Extinction rate of a population with threshold infection and hopping

Each site of an infinite chain is empty (0) or holds a particle (1). Strings of adjacent sites change as follows:
1 → 0 at rate 1
100 → 110, 001 → 011 and 101 → 111 at rate 0.5 each
10 → 01 and 01 → 10 at rate 0.5 each
Bound the gap α above the empty state: the supremum of the rates at which the mean particle number decays exponentially from every finite start.

Bounds are rounded outwards (lower ones down, upper ones up). The percentage width comes from the printed bounds.

Let [w] count the occurrences of a pattern w, with * for any site, and let a prime denote the expected rate of change. Empty sites can be eliminated, as in [10] = [1] − [11]. Then
[1]′ = −[11] − 0.5[1*1] + 0.5[111]
[11]′ = [1] − 4[11] + [1*1]
[1*1]′ = 2[11] − 4[1*1] − [111] + 2[1**1] − [1*11] − [11*1] + [1111]
[111]′ = [11] + 0.5[1*1] − 5.5[111] + 0.5[1*11] + 0.5[11*1]

Lower bounds. These equations need not close. It is enough to find a combination F, at least a multiple of the particle number, with F′ ≤ −γF in every finite configuration; then α ≥ γ.
- F = [1] has F′ = −[11] − 0.5[1*1] + 0.5[111]. On the configurations 1, 11, 101, 111, 1001, 1011, 1101, 1111, −F′/F is 0, 0.50, 0.25, 0.67, 0, 0.50, 0.50, 0.75. In general −F′ = [11] + 0.5[101] ≥ 0, which does not show decay.
- F = 15[1] − 4[11] = 11[1] + 4[01] has F′ = −4[1] + [11] − 11.5[1*1] + 7.5[111]. On the configurations 1, 11, 101, 111, 1001, 1011, 1101, 1111, −F′/F is 0.27, 0.27, 0.65, 0.38, 0.27, 0.55, 0.55, 0.44. In general −F′ − 0.26F = 0.1[1] + 0.04[11] + 11.5[101] + 4[111] ≥ 0, so α ≥ 0.26.
- F = 50[1] − 18[11] − 11[1*1] + 7[111] = 28[1] + 11[01] + 11[001] + 4[011] has F′ = −18[1] + 7[11] + 4.5[1*1] − 2.5[111] − 22[1**1] + 14.5[1*11] + 14.5[11*1] − 11[1111]. On the configurations 1, 11, 101, 111, 1001, 1011, 1101, 1111, −F′/F is 0.36, 0.35, 0.35, 0.35, 0.58, 0.41, 0.41, 0.37. In general −F′ − 0.34F = 0.18[1] + 0.06[01] + 0.76[0010] + 0.7[0110] + 22[1001] + 6.74[1011] + 7.5[1101] + 3.3[1111] ≥ 0, so α ≥ 0.34.

Upper bounds. Ending the process once its particles span more than 3 sites only speeds the decay. The shapes 1, 11, 101, 111 then have the generator G = [[−2,1,0,0], [2,−4,1,1], [2,1,−5.5,0.5], [0,2,1,−5]]. The vector f = (36, 40, 27, 26) has −Gf = (32, 35, 23.5, 23) ≤ 0.889f, so α ≤ 0.889. Widths 2, 4, 6, 9, 12 with f optimized give 1.27, 0.685, 0.506, 0.422, 0.398 (the last in 4 s).

An F with F′ ≥ −γF likewise gives α ≤ γ. Linear programs over the patterns up to each length, verified in integers, give:
length | α ≥ | α ≤ | seconds
1 | none | 1.00 | 0.2
2 | 0.267 | 0.814 | 0.2
3 | 0.354 | 0.602 | 0.2
4 | 0.377 | 0.507 | 0.3
5 | 0.384 | 0.459 | 0.4
6 | 0.386 | 0.432 | 0.7
8 | 0.387 | 0.406 | 11

So 0.387 ≤ α ≤ 0.398, a width of 2.8% of the upper bound. Of the lengths tried, 2 is the first to prove exponential extinction.